Is there a complete gap above band 1 of a tetragonal lattice with space group P4/mmm?

An atom in the infinite continuum has H = −∇² + V with

V = −0.8 (cos x + cos y) + 0.6 (cos x cos z + cos y cos z).

The coordinates are the phases bᵢ·r of the cell's reciprocal basis, so ∇² = ∂x² + ∂y² + 1.5∂z², with energies in units of ħ²b₁²/2m. Reciprocal vectors G = (h, j, l) have integer entries, and |G|² = h² + j² + 1.5l². Bound Δ = min E₂(k) − max E₁(k), over the whole Brillouin zone of the primitive cell.

Bounds are rounded outwards (lower ones down, upper ones up), and squared distances are rounded up. Percentages and bounds on Δ come from the printed numbers, unless marked “before rounding” or “by slope”.

Term by term, V ≥ v = −(0.8×2 + 0.6×2) = −2.8. Treated as separate oscillators (uncertified), the wells give Δ ≈ 1.7.

well at (in units of π) | per primitive cell | V | curvatures κ | quanta √(2κ) | lowest level
(0, 0, 1) | 1 | −2.80 | 1.40, 1.40, 1.80 | 1.67, 1.67, 1.90 | −0.18

Symmetry and time reversal leave 1/16 of the zone, a polyhedron with corners Γ = (0, 0, 0), X = (1/2, 0, 0), Z = (0, 0, 1/2), M = (1/2, 1/2, 0), R = (1/2, 0, 1/2) and A = (1/2, 1/2, 1/2), where |k|² ≤ 7/8. Plane waves up to a cutoff give upper bounds. On the rest H(k) ≥ d(G) = (|G| − |k|max)² − 2.8. If every d exceeds 0.7, subtracting Σ V|G⟩⟨G|V/(d − 0.7) over them (Schur) gives a lower matrix, whose levels below 0.7 are lower bounds at every k. Where a coarse search puts the edges, the two matrices give:

G² up to | waves | least d | E₁ at A | E₂ at Z
4 | 31 | (√5 − 0.935)² − 2.8 ≈ −1.1 | ≤ −0.392, no lower bound | ≤ 0.131, no lower bound
7 | 73 | (√8 − 0.935)² − 2.8 ≈ 0.8 | [−5.610, −0.491] | [−1.649, 0.111]
11.5 | 153 | (√13 − 0.935)² − 2.8 ≈ 4.3 | [−0.5089, −0.5078] | [0.10521, 0.10555]

With 153 waves, the symmetry points and corners show that Δ ≤ 0.106 + 0.509 = 0.615:

k | levels for V = 0 | E₁ | E₂
Γ | 0, 1 (×4) | [−0.694, −0.693] | [0.605, 0.606]
X | 1/4 (×2) | [−0.662, −0.661] | [0.246, 0.247]
Z | 3/8 (×2) | [−0.556, −0.554] | [0.105, 0.106]
M | 1/2 (×4) | [−0.631, −0.630] | [0.291, 0.293]
R | 5/8 (×4) | [−0.532, −0.531] | [0.184, 0.185]
A | 7/8 (×8) | [−0.509, −0.507] | [0.261, 0.263]

In between, use that H(k) − |k|² is affine in k. Cut the domain into eight cells and freeze the lowest state of each centre. Its energy is at least E₁ and convex in k, so the corners prove E₁ ≤ −0.332:

corners (worst 6 cells) | top Ritz value there
Γ, X, R, (1/4, 1/4, 1/4) | −0.577, −0.593, −0.332, −0.571
Γ, Z, R, (1/4, 1/4, 1/4) | −0.564, −0.443, −0.341, −0.570
(1/4, 1/4, 1/4), Z, R, A | −0.518, −0.422, −0.448, −0.352
(1/4, 1/4, 1/4), (1/2, 1/4, 1/4), M, A | −0.547, −0.569, −0.553, −0.364
(1/4, 1/4, 1/4), (1/2, 1/4, 1/4), R, A | −0.535, −0.558, −0.430, −0.390
(1/4, 1/4, 1/4), X, R, (1/2, 1/4, 1/4) | −0.552, −0.593, −0.396, −0.573

For E₂, cut the domain afresh, and in each cell add to the lower matrix a large multiple of the projector on the centre's lowest state. That has rank one, so the least eigenvalue μ is still at most E₂. For any point c, μ − |k − c|² is concave in k, so its least value at the corners bounds the whole cell. With rounded entries this gives E₂ ≥ 0.001:

corners (worst 6 cells) | μ there | c | squared distance to c | least difference
Γ, X, R, (1/4, 1/4, 1/4) | 0.518, 0.207, 0.033, 0.376 | (0.5, 0, 0.37) | 0.456, 0.206, 0.026, 0.147 | 0.001
(1/4, 1/4, 1/4), X, M, A | 0.377, 0.240, 0.248, 0.104 | (0.5, 0.3, 0.3) | 0.069, 0.225, 0.175, 0.100 | 0.004
(0, 0, 1/4), Z, (1/4, 0, 1/4), (1/4, 1/4, 1/4) | 0.342, 0.028, 0.365, 0.381 | Z | 0.094, 0, 0.157, 0.219 | 0.028
(1/4, 1/4, 1/4), Z, R, A | 0.321, 0.093, 0.171, 0.243 | (0.18, 0.18, 0.5) | 0.104, 0.065, 0.135, 0.205 | 0.028
(1/4, 1/4, 1/4), X, R, A | 0.365, 0.241, 0.106, 0.164 | (0.5, 0.19, 0.34) | 0.079, 0.210, 0.075, 0.135 | 0.029
(1/4, 0, 1/4), Z, R, (1/4, 1/4, 1/4) | 0.343, 0.064, 0.136, 0.374 | (0.18, 0, 0.5) | 0.099, 0.033, 0.103, 0.162 | 0.031

Conversely, E₁ ≥ −0.5089 at A and E₂ ≤ 0.10555 at Z, so Δ ≤ 0.61445. The slack is the distance to that, as a share of its size. Now bisect the worst cell repeatedly, each half keeping its parent's bound if that is better. Here the corner values and distances aren't rounded. For comparison, the last column uses only that √(E + 2.8) has slope at most 1 in k, with at least as many cells.

cells | max E₁ ≤ | min E₂ ≥ | Δ ≥ | slack | time | Δ ≥, by slope
3 + 3 | −0.226 | −0.022 | 0.204 | 67% | 46 ms | −2.693
8 + 8 | −0.332 | 0.006 | 0.338 | 45% | 0.2 s | −1.852
40 + 40 | −0.472 | 0.101 | 0.573 | 6.7% | 0.8 s | −0.742
200 + 200 | −0.5071 | 0.1052 | 0.6123 | 0.35% | 4.2 s | −0.058

So 0.6123 ≤ Δ ≤ 0.61445, and the gap is complete. Before rounding, the cutoff's uncertainty in the two levels behind the upper bound makes up 66% of this interval. Discarding the cells whose bounds rule them out puts the minimum within 0.063 of Z, up to symmetry. The oscillator estimate is about 2.8 times the gap.

The same proof at other depths gives:

V scaled by | max E₁ | min E₂ | Δ
0.25 | [0.579, 0.581] | [0.320, 0.322] | [−0.261, −0.257]
0.5 | [0.240, 0.253] | [0.304, 0.308] | [0.051, 0.068]
0.75 | [−0.118, −0.116] | [0.222, 0.223] | [0.338, 0.341]
1 | [−0.5089, −0.5071] | [0.1052, 0.10555] | [0.6123, 0.61445]

The gap opens between 0.25 and 0.5 times this depth.